Ground-state phase diagram of the hard-core lattice gas on the fcc lattice

The infinite fcc lattice consists of the integer points (x, y, z) with x + y + z even, with metric R² = x² + y² + z². Each site has an occupation n = 0 or 1, and H = Σ V nᵢnⱼ − Σ μ nᵢ, counting each pair once, with couplings labelled by symmetry class. No two particles may form a pair of class 1, 2, 3 or 4.

class | R² | example | pairs per site
1 | 2 | (0,0,0) to (1,1,0) | 6
2 | 4 | (0,0,0) to (2,0,0) | 3
3 | 6 | (0,0,0) to (2,1,1) | 12
4 | 8 | (0,0,0) to (2,2,0) | 6
5 | 10 | (0,0,0) to (3,1,0) | 12
6 | 12 | (0,0,0) to (2,2,2) | 4

Bound the ground-state energy per site, E₀, for all real V₅, V₆ and μ.

With spatial averages θ = ⟨n⟩ and P = ⟨nᵢnⱼ⟩, the energy per site is E = −μθ + 12V₅P₅ + 4V₆P₆. An inequality that holds in every state of a small cluster can be averaged over all the cluster's symmetry images. That makes it a linear constraint on these moments in any configuration, periodic or not. Below, a, b, c, … are the values on a cluster's sites, in order, and brackets give the classes of their pairs.

On the 5-site cluster a (1,0,−1), b (0,0,0), c (2,0,0), d (1,3,0), e (1,0,1) [ab, ac, ae, bc, be, ce excluded; ad, bd, cd, de in class 5], the integer N = a+b+c−d+e has ⟨N⟩ = 3θ and ⟨N²⟩ = 5θ − 8P₅, so N(N−1) ≥ 0 gives L₁ = θ − 4P₅ ≥ 0.
On the 12-site cluster a (0,1,−1), b (2,1,−1), c (1,−1,0), d (−1,1,0), e (3,1,0), f (0,2,0), g (2,2,0), k (0,−1,1), l (2,−1,1), m (0,0,2), o (2,0,2), p (1,1,2), add these lines, whose means follow the arrows:
  a + b + f + g → 4θ
  −(ae + am + ap + bd + bo + bp + cf + cg + dg + ef + fk + gl) → −12P₅
  −(al + bk + fo + gm) → −4P₆
  dl + do + ek + em − (ao + bm + fl + gk) → 0, in a further class 7, with R² = 14
Over 42 allowed states the least sum is 0, so L₂ = θ − 3P₅ − P₆ ≥ 0.
On a (1,0,−1), b (0,1,−1), c (2,1,−1), d (1,2,−1), e (1,−1,0), f (0,0,0), g (2,0,0), k (1,1,0), l (0,2,0), m (2,2,0), o (0,−1,1), p (2,−1,1), r (1,0,1), s (0,1,1), t (2,1,1), u (1,2,1), v (1,−1,2), w (0,0,2), β (2,0,2), γ (1,1,2), add:
  d + v − 2(a + b + c + e + f + g + k + l + m + o + p + r + s + t + u + w + β + γ) → −34θ
  2(aw + aβ + aγ + bw + bγ + cβ + cγ + el + em + eu + lo + mp + ou + pu) − (av + de + dγ + uv) → 24P₅
  2(bp + co + lβ + mw) → 8P₆
  2(bβ + cw + lp + mo) − (bv + cv + do + dp + dw + dβ + lv + mv) → 0, in class 7
Over 56 allowed states the least sum is −2, so L₃ = 1 − 17θ + 12P₅ + 4P₆ ≥ 0.
On a (1,0,−1), b (0,1,−1), c (1,−1,0), d (0,0,0), e (2,0,0), f (−1,1,0), g (1,1,0), k (0,2,0), l (2,2,0), m (0,−1,1), o (−1,0,1), p (1,0,1), r (0,1,1), s (2,1,1), t (1,2,1), u (0,0,2), v (2,0,2), w (1,1,2), β (0,2,2), γ (2,2,2), add:
  γ − (a + b + c + d + e + f + g + k + l + m + o + p + r + s + t + u + v + w + β) → −18θ
  au + av + aw + bu + bw + bβ + ck + cl + ct + ef + eo + fl + fs + km + mt + mβ + os + ov → 18P₅
  eβ + kv + lu − dγ → 2P₆
  aβ + bv + cβ + fv + lm + lo − (aγ + bγ + cγ + fγ + mγ + oγ) → 0, in class 7
Over 55 allowed states the least sum is −1, so L₄ = 1 − 18θ + 18P₅ + 2P₆ ≥ 0.
On a (1,0,−1), b (0,1,−1), c (2,1,−1), d (1,2,−1), e (1,−1,0), f (0,0,0), g (2,0,0), k (−1,1,0), l (1,1,0), m (0,2,0), o (2,2,0), p (0,−1,1), r (2,−1,1), s (−1,0,1), t (1,0,1), u (0,1,1), v (2,1,1), w (1,2,1), β (1,−1,2), γ (0,0,2), ζ (2,0,2), η (1,1,2), κ (0,2,2), ξ (2,2,2), add:
  16ξ − 3(d + β) − 6(a + b + c + e + f + g + k + l + m + o + p + r + s + t + u + v + w + γ + ζ + η + κ) → −116θ
  6(aγ + aζ + aη + bγ + bη + bκ + ck + cζ + cη + em + eo + ew + gk + gs + ko + kv + mp + or + pw + pκ + rs + rw + sv + sζ) + 3(aβ + de + dη + dκ + wβ + βκ) → 162P₅
  6(br + cp + gκ + mζ + oγ) + 3(ds + kβ) − 16fξ → 20P₆
  6(aκ + bζ + cs + cγ + cκ + eκ + kr + kζ + mr + op + os + rκ) + 3(bβ + cβ + dp + dr + dγ + dζ + mβ + oβ) − 16(aξ + bξ + eξ + kξ + pξ + sξ) → 0, in class 7
Over 128 allowed states the least sum is −6, so L₅ = 3 − 58θ + 81P₅ + 10P₆ ≥ 0.
On a (1,0,−1), b (0,1,−1), c (2,1,−1), d (1,2,−1), e (1,−1,0), f (0,0,0), g (2,0,0), k (−1,1,0), l (1,1,0), m (3,1,0), o (0,2,0), p (2,2,0), r (0,−1,1), s (2,−1,1), t (−1,0,1), u (1,0,1), v (3,0,1), w (0,1,1), β (2,1,1), γ (1,2,1), ζ (1,−1,2), η (0,0,2), κ (2,0,2), ξ (1,1,2), π (0,2,2), ρ (2,2,2), add:
  5(π + ρ) − 3(d + k + m + t + v + ζ) − 6(a + b + c + e + f + g + l + o + p + r + s + u + w + β + γ + η + κ + ξ) → −116θ
  6(aη + aκ + aξ + bη + bξ + cκ + cξ + eo + ep + eγ + or + ps + rγ + sγ) + 3(aζ + bm + bπ + ck + cρ + de + dξ + fm + fv + gk + gt + kp + kβ + mo + mw + rv + rπ + st + sρ + tβ + tκ + vw + vη + γζ) → 156P₅
  6(bs + cr + oκ + pη) + 3(dt + dv + kζ + mζ) − 5(fρ + gπ) → 26P₆
  6(bκ + cη + os + pr) + 3(bv + bζ + ct + cζ + dr + ds + dη + dκ + ks + kκ + mr + mη + ov + oζ + pt + pζ) − 5(aπ + aρ + bρ + cπ + eπ + eρ + rρ + sπ) − 8(kρ + mπ + tρ + vπ) → 0, in class 7
Over 168 allowed states the least sum is −6, so L₆ = 3 − 58θ + 78P₅ + 13P₆ ≥ 0.
On the sites of L₆, add:
  11(π + ρ) − 6(d + k + m + t + v + ζ) − 12(a + b + c + e + f + g + l + o + p + r + s + u + w + β + γ + η + κ + ξ) → −230θ
  12(aη + aκ + aξ + bη + bξ + cκ + cξ + eo + ep + eγ + or + ps + rγ + sγ) + 6(aζ + bm + ck + de + dξ + fm + fv + gk + gt + kp + kβ + mo + mw + rv + st + tβ + tκ + vw + vη + γζ) + 3(bπ + cρ + rπ + sρ) → 300P₅
  12(bs + cr + oκ + pη) + 3(dt + dv + kζ + mζ) − 11(fρ + gπ) → 38P₆
  12(bκ + cη + os + pr) + 6(bv + bζ + ct + cζ + dr + ds + dη + dκ + ks + kκ + mr + mη + ov + oζ + pt + pζ) − 11(aπ + aρ + bρ + cπ + eπ + eρ + rρ + sπ) − 14(kρ + mπ + tρ + vπ) → 0, in class 7
Over 168 allowed states the least sum is −12, so L₇ = 6 − 115θ + 150P₅ + 19P₆ ≥ 0.

These, with the obvious P₅ ≥ 0 and P₆ ≥ 0, enclose a polytope with 7 vertices. As E is linear, its least value at a vertex bounds E₀ from below.

vertex | k with Lₖ = 0 | θ | P₅ | P₆ | E
I | 1, 2 | 0 | 0 | 0 | 0
II | 1, 2, 3, 4 | 1/13 | 1/52 | 1/52 | (3V₅ + V₆ − μ)/13
III | 1, 3 | 1/14 | 1/56 | 0 | (3V₅ − μ)/14
IV | 3, 4, 6, 7 | 1/15 | 1/90 | 0 | (2V₅ − μ)/15
V | 2, 4, 5, 7 | 1/16 | 0 | 1/16 | (4V₆ − μ)/16
VI | 5, 6, 7 | 1/17 | 1/221 | 1/221 | (12V₅ + 4V₆ − 13μ)/221
VII | 5, 6 | 3/58 | 0 | 0 | −3μ/58

Periodic structures realize these:
I: the empty lattice.
II: particles only where 4x − y + 3z ≡ 0 mod 13 (13-site cell, space group R-3).
III: particles only at (0,0,0), with periods (3,−1,0), (1,0,3), (0,3,−1) (14-site cell, space group R-3).
IV: particles only where 6x + 5y + 3z ≡ 0 mod 15 (15-site cell, space group I4/m).
V: particles only at (0,0,0), with periods (2,2,2), (2,−2,2), (−2,2,2) (16-site cell, space group Im-3m).

No structure was found for VI or VII, so the bounds do not meet everywhere. At μ = 1, V₅ = 1, V₆ = 1, for example, VII and I give −3/58 ≤ E₀ ≤ 0, a gap of 22% of the range of the realized vertices' energies, 0 to 3/13. A structure found away from the vertices narrows this gap. A realized vertex is a ground state wherever no adjacent vertex (in brackets) is lower:
I: 3V₅ + V₆ ≥ μ (II), 3V₅ ≥ μ (III), 4V₆ ≥ μ (V), μ ≤ 0 (VII).
II: μ ≥ 3V₅ + V₆ (I), μ ≥ 3V₅ + 14V₆ (III), 2μ ≥ 19V₅ + 15V₆ (IV), 12V₆ + μ ≥ 16V₅ (V).
III: μ ≥ 3V₅ (I), 3V₅ + 14V₆ ≥ μ (II), μ ≥ 17V₅ (IV).
IV: 19V₅ + 15V₆ ≥ 2μ (II), 17V₅ ≥ μ (III), 60V₆ + μ ≥ 32V₅ (V), 30V₆ + 13μ ≥ 131V₅ (VI), 13μ ≥ 116V₅ (VII).
V: μ ≥ 4V₆ (I), 16V₅ ≥ 12V₆ + μ (II), 32V₅ ≥ 60V₆ + μ (IV), 192V₅ + 13μ ≥ 820V₆ (VI), 5μ ≥ 116V₆ (VII).

The last table starts from the box in which each moment has its own range, and admits the Lₖ by cluster size. It counts the region's vertices and those that a structure realizes. The searches whose results were kept took 0.9 s, with candidate clusters and inequalities already listed.

inequalities | vertices | realized | relative volume
none | 8 | 1 | 71600
up to 5 sites | 6 | 1 | 8950
up to 12 sites | 5 | 1 | 3730
up to 20 sites | 6 | 5 | 1.03
up to 24 sites | 7 | 5 | 1.002
up to 26 sites | 7 | 5 | 1.000